The best order of 6 unequal inverse-square repellers on a ring

6 classical particles move on a circle of radius 1: 1 of kind A (charge q = 2), 3 of kind B (charge q = 3), 1 of kind C (charge q = 4) and 1 of kind D (charge q = 9). A pair at chord distance r adds qq′/r². Find the order in the ground state, and enclose its energy E₀.

Bounds, including the cost of other orders, are rounded outwards (lower ones down, upper ones up), and the closest rival's energy down and its slack up. Percentages come from the printed bounds.

Clusters first. Each pair is best off diametrically opposite, which gives AB 3 × 1.5, AC 1 × 2, AD 1 × 4.5, BB 3 × 2.25, BC 3 × 3, BD 3 × 6.75, CD 1 × 9. So E₀ ≥ 56. The sum of a triple's three such pair energies has the minimum (certified as below) ABB 6.956 (×3), ABC 8.552 (×3), ABD 16.113 (×3), ACD 19.569 (×1), BBB 9.000 (×1), BBC 10.968 (×3), BBD 20.250 (×3), BCD 24.235 (×3). Each pair lies in 4 triples, and dividing the total by 4 gives E₀ ≥ 72.44. The 15 clusters of 4, divided by 6, give 88.74. The 6 clusters of 5, divided by 4, give 105.07.

In a fixed cyclic order a pair's angle θ stays between 0 and 2π, and with r = 2 sin(θ/2) its energy has a second derivative of at least (1/8)qq′. Under shifts δ with Σqδ = 0, the pairs' Taylor terms ½ × (1/8)qq′(δ − δ′)² add up to (3/2)Σqδ², as Σq = 24. So trial angles with net torques G (per radian) bound their whole order by E ≥ E_trial − Σ (1/6)G²/q. Take ABCBBD at 0, 48.47, 106.14, 163.9, 217.83, 292.45 degrees. For each later particle, a row gives the distance, the pair energy and the torque on that particle, each calculated from the angles.
A₁ | 0.821, 8.902397, 19.7764 | 1.5987, 3.1299264, 2.3526 | 1.9803, 1.530004, 0.2164 | 1.892, 1.6761331, −0.5744 | 1.1119, 14.5602101, −21.7703
B₂ | 0.9646, 12.8975358, 23.4266 | 1.6908, 3.1481563, 1.989 | 1.9914, 2.2695102, 0.2113 | 1.6963, 9.3835699, −5.8612
C₃ | 0.966, 12.8608238, 23.3166 | 1.655, 4.3808904, 2.9722 | 1.997, 9.0273448, −0.4976
B₄ | 0.9069, 10.9428669, 21.5091 | 1.8018, 8.3169184, 4.0071
B₅ | 1.2123, 18.3728355, 24.1091
particle | G | slack
A₁ | −0.0007 | 4.1×10⁻⁸
B₂ | 0.0107 | 6.4×10⁻⁶
C₃ | −0.012 | 6.0×10⁻⁶
B₄ | 0.0058 | 1.9×10⁻⁶
B₅ | 0.0091 | 4.6×10⁻⁶
D₆ | −0.0129 | 3.1×10⁻⁶
The rows' pair energies sum to 29.7986706 + 27.6987722 + 26.269059 + 19.2597853 + 18.3728355. The minimum for ABCBBD is therefore in [121.399100, 121.399123].

trial for ABCBBD | lower | upper | gap/E₀
equal spacing | 34 | 127 | 77%
equilibrium rounded to 5° | 114.0 | 121.9 | 6.5%
equilibrium rounded to 1° | 121.19 | 121.41 | 0.18%
equilibrium rounded to 0.1° | 121.3970 | 121.3993 | 0.0019%
Measured from the final upper bound, the cluster bounds leave 54%, 40%, 27% and 13%.

The closest rival, ACBBBD, taken at 0, 52.96, 110.6, 163.74, 217.48, 292.05, has the torques 0.0011, −0.0007, 0.012, −0.0135, 0.0146, −0.0135, so it can't go below its energy less its slack, 121.40396 − 0.00004 = 121.40392. Certifying all 10 orders (up to rotation and reflection) at their equilibria, in interval arithmetic, took 0.02 s.
rank | order | spacings, each to the nearest degree | E, at least
1 | ABCBBD | 48, 58, 58, 54, 75, 68 | 121.399121
2 | ACBBBD | 53, 58, 53, 54, 75, 68 | 121.40395
3 | ABBCBD | 48, 53, 58, 59, 75, 67 | 121.4636
4 | ABDBBC | 48, 74, 75, 54, 58, 52 | 121.696
5 | ABBDBC | 47, 53, 74, 75, 58, 52 | 121.810
6 | ABBBCD | 48, 53, 53, 58, 80, 67 | 121.811
7 | ABCBDB | 47, 57, 59, 75, 74, 48 | 121.841
8 | ABBBDC | 47, 53, 54, 74, 80, 52 | 122.122
9 | ABBCDB | 47, 53, 58, 80, 74, 48 | 122.204
10 | ABBDCB | 47, 53, 74, 80, 58, 47 | 122.254
The first equilibrium's energy is at most 121.399122. So 121.399121 ≤ E₀ ≤ 121.399122, and the ground state is ABCBBD. Any inequivalent order costs at least 0.0048 more, about 0.0040% of E₀.